Lower bounds from spin-reflection positivity for an open chain of 10 sites in the Hubbard model

The 10 sites have one orbital each, and the nine bonds are 1–2–…–10. The Hamiltonian is H = −t Σ hᵢⱼ + U Σ nᵢ↑nᵢ↓, where hᵢⱼ = Σσ (c†ᵢσ cⱼσ + h.c.) hops along a bond. Here t = 1 and U = 6, so energies are in units of t.

E(M) is the lowest energy of this finite lattice model with 10 electrons and Sᶻ = M, that is, with total spin at least M. We certify these energies and the spin gap.

Bounds are rounded outwards (lower ones down, upper ones up), unless marked ≈. Differences and percentages come from the printed numbers, and errors marked < are rounded up.

Sites 1, 3, 5, 7 and 9 form one sublattice, against five in the other, and we start from half the difference, M = 0. Exchange particles and holes for the down spins, with a sign on one sublattice. A state becomes a 252×252 matrix W, indexed by the occupations a of five up electrons and b of five down holes. H acts as L(W) = TW + WT + D∘W, where T is the spinless hopping, ∘ multiplies entries, and D(a, b) = 30 − 6a·b. The cross term is minus a Gram matrix.

Replacing a Hermitian W by |W| can't raise that term and changes no other, so some lowest state has W₀ ⪰ 0 (Lieb). If W ≻ 0 and L(W) ⪰ eW, then E(0) tr(W₀W) = tr(W₀L(W)) ≥ e tr(W₀W). This matrix form of Barta's bound needs only 252×252 factorizations for 63,504 amplitudes. The one-electron levels are ±1.9190, ±1.6825, ±1.3097, ±0.8308 and ±0.2846. W = 1 has L(W) = 2T, so the lowest five give e ≈ 2×(−6.0266) = −12.0532. The best determinant found gives −2.92557 and a converged Lanczos vector −3.94207. Errors below are measured from the latter, as shares of the correlation energy between the two, 1.01650.

The matrix exp(−βT) is a projected spin-density-wave state, and multiplying its entries by exp(−gD), a Gutzwiller factor, keeps it positive. With tr W² = 1 and δ = 10⁻⁷ added to the diagonal, the largest e and the Rayleigh quotient bracket E(0) (a dash is below −100):

β | g = 0 | g = 0.05 | g = 0.1 | g = 0.2 | g = 0.3
0.15 | [−7.6, −2.2] | [−8.6, −1.8] | [−9.4, −1.4] | [−10.5, −0.8] | [−11.2, −0.4]
0.3 | [−5.3, −3.16] | [−6.1, −2.9] | [−7.3, −2.4] | [−9.2, −1.5] | [−10.4, −0.9]
0.4 | [−15, −3.15] | [−4.83, −3.24] | [−6.2, −2.9] | [−8.4, −1.9] | [−9.9, −1.1]
0.7 | [−70, −1.8] | [−19, −3.14] | [−5.5, −3.53] | [−6.6, −2.8] | [−8.7, −1.8]
1.5 | [–, 1.3] | [−49, −1.3] | [−17, −2.98] | [−7.1, −3.62] | [−7.5, −2.6]
3 | [–, 2.6] | [−67, −0.2] | [−29, −2.2] | [−13.9, −3.46] | [−10.4, −2.8]

The best lower bound here, at β = 0.4 and g = 0.05, errs by 87%, and the best upper bound, at β = 1.5 and g = 0.2, by 32%. Lanczos vectors grown from W = 1 needn't be positive, so δ is tuned for their lower bounds.

steps | least eigenvalue of W | δ | E(0) ≥ | error | E(0) ≤ | error
4 | −0.007 | 0.03 | −5.24 | 128% | −3.274 | 66%
8 | −0.02 | 0.1 | −6.36 | 238% | −3.803 | 14%
12 | −0.007 | 0.1 | −7.56 | 356% | −3.912 | 3.0%
16 | −0.004 | 0.03 | −7.51 | 351% | −3.9365 | 0.55%
24 | −4×10⁻⁴ | 0.003 | −5.78 | 181% | −3.94188 | 0.019%
32 | −9×10⁻⁶ | 10⁻⁴ | −4.35 | 40% | −3.94207 | <0.0010%

After 97 Lanczos steps, W's eigenvalues begin 0.515, 0.391, 0.283, 0.233 and 0.220. With δ = 10⁻⁹ it proves −3.94209 ≤ E(0) ≤ −3.94207, in 0.2 s. Other sectors go the same way.

M | size of W | free electrons | E(M) ≥ | E(M) ≤ | E(M) − E(M − 1)
0 | 252 | −12.0532 | −3.9421 | −3.9420 | –
1 | 210 | −11.4840 | −3.7455 | −3.7454 | [0.1965, 0.1967]
2 | 120 | −9.8224 | −3.1551 | −3.1550 | [0.5903, 0.5905]
3 | 45 | −7.2030 | −2.2658 | −2.2657 | [0.8892, 0.8894]
4 | 10 | −3.8380 | −1.1829 | −1.1828 | [1.0828, 1.0830]
5 | 1 | 0.0000 | 0.0000 | 0.0000 | [1.1828, 1.1829]

So the ground state is a singlet, and the lowest state of higher spin is 0.1965 to 0.1967 above it, against 0.5692 for free electrons.